Hydrogen in a hard sphere with a tetrahedral field

In atomic units and without spin, H = ½p² − 1/r + 40(x²z − y²z) in the continuum ball r < 1, with ψ = 0 at its wall. Enclose E, the lowest level with L_z ≡ 0 mod 2 and even parity in y. Levels are counted within that sector.

Bounds are rounded outwards (lower ones and floors down, upper ones up). Gaps come from the printed numbers.

Split off U = 40(x²z − y²z), which is at least −15.4 in the ball. The rest separates, and local energies bound its first levels:
level | orbital (m) | at least | with U = −15.4
1 | 1s | 2.37 | −13.03
2 | 2p (0) | 8.22 | −7.18
3 | 3d (0) | 14.96 | −0.44
4 | 3d (2) | 14.96 | −0.44
5 | 2s | 16.57 | 1.17
6 | 4f (0) | 22.89 | 7.49
7 | 4f (2) | 22.89 | 7.49
8 | 3p (0) | 27.47 | 12.07

Try f = (1 − r)Y(0, 0), where Y(ℓ, m) are normalized spherical harmonics with Condon–Shortley signs, taken real and going as cos mφ.
  (x²z − y²z)Y(0, 0) = r³[(2√105/105)Y(3, 2)], and ⟨r³⟩ = 5/28.
With ⟨½p²⟩ = 5 and ⟨1/r⟩ = 5/2, E ≤ 5 − 2.5 ≤ 2.50, and the variance is 7.444. Temple's bound E ≥ ⟨H⟩ − variance/(ρ − ⟨H⟩) needs a floor ρ under level 2 but above ⟨H⟩, and −7.18 is too low.

To raise it, replace U by sU − 15.4(1 − s), so that every level rises with s. A floor ρ for one level then stays valid at larger s. There, each negative root of (H − ρ)v = μ(H − ρ)²v in a basis gives a floor ρ + 1/μ for one of the levels below (Lehmann). With 308 polynomials, and each s chosen beforehand from their Ritz values:
s | floor used | new floors, from level 1 | seconds, given the matrices
0.25 | 12.07 for level 8 | −9.19, −3.36, 3.39, 3.40, 4.97, 11.34, 11.35 | 0.03
0.65 | 11.34 for level 6 | −3.08, 2.65, 9.44, 9.52, 10.85 | 0.05
0.7 | 10.85 for level 5 | −2.32, 3.39, 10.19, 10.28 | 0.05
1 | 10.19 for level 3 | 2.23, 7.80 | 0.04
With ρ = 7.80 as the floor for level 2, the single function f gives about 2.500 − 7.444/5.3, so E ≥ 1.0. Four orthogonal functions, each normalized, do better:
function | row of H | row of H² | coefficient
(1 − r)Y(0, 0) | 2.500, 1.323, 1.922, 0 | 13.694, 44.573, 60.783, 28.507 | 50
(1 − r)(r − 1/2)Y(0, 0) | 1.323, 17.500, 2.543, 1.221 | 44.573, 455.956, 140.477, 160.106 | −4
r³(1 − r)Y(3, 2) | 1.922, 2.543, 26.125, 11.709 | 60.783, 140.477, 1095.258, 2074.460 | −4
r³(1 − r)(r − 3/4)Y(3, 2) | 0, 1.221, 11.709, 65.542 | 28.507, 160.106, 2074.460, 8424.472 | 1
That mixture has ⟨H⟩ ≈ 5693.478/2533 ≈ 2.248, ⟨H²⟩ ≈ 14805.932/2533 ≈ 5.845 and variance 0.791, so 2.10 ≤ E ≤ 2.25.

Lehmann's lower bound is Temple's for the best mixture. Here it and Ritz's upper bound use polynomials in r, x, y and z that vanish at the wall, and Δ ≈ 5.56 is the distance to level 2.
degree | functions | Lehmann from 7.80 | Ritz | gap/Δ | seconds, given the matrices
1 | 1 | 1.0 | 2.6 | 0.29 | 0.006
2 | 3 | 1.73 | 2.39 | 0.12 | 0.005
3 | 7 | 1.85 | 2.38 | 0.095 | 0.003
4 | 13 | 2.04 | 2.26 | 0.040 | 0.007
5 | 22 | 2.223 | 2.238 | 0.0027 | 0.004
7 | 50 | 2.2328 | 2.2365 | 6.7e-4 | 0.008
9 | 95 | 2.236246 | 2.236277 | 5.6e-6 | 0.01
11 | 161 | 2.23627410 | 2.23627475 | 1.2e-7 | 0.03
The first floor, −7.18, is below E itself.

The best function has ⟨x²z − y²z⟩ ≈ −0.00709 (f has 0), and its largest weights are 0.9931 on Y(0, 0), 0.0068 on Y(3, 2), 2.9e-5 on Y(4, 0), 2.1e-5 on Y(4, 4) and 1.2e-5 on Y(6, 4) (uncertified).

Scaling the applied field:
factor | steps in s | level 2's floor before | after | lower | upper
0.1 | 1 | 6.68 | 8.21 | 2.3726 | 2.3727
0.3 | 1 | 3.60 | 8.18 | 2.3619 | 2.3620
0.7 | 3 | −2.56 | 8.01 | 2.3075 | 2.3076
1 | 4 | −7.18 | 7.80 | 2.2362 | 2.2363
1.3 | 4 | −11.80 | 7.50 | 2.1363 | 2.1364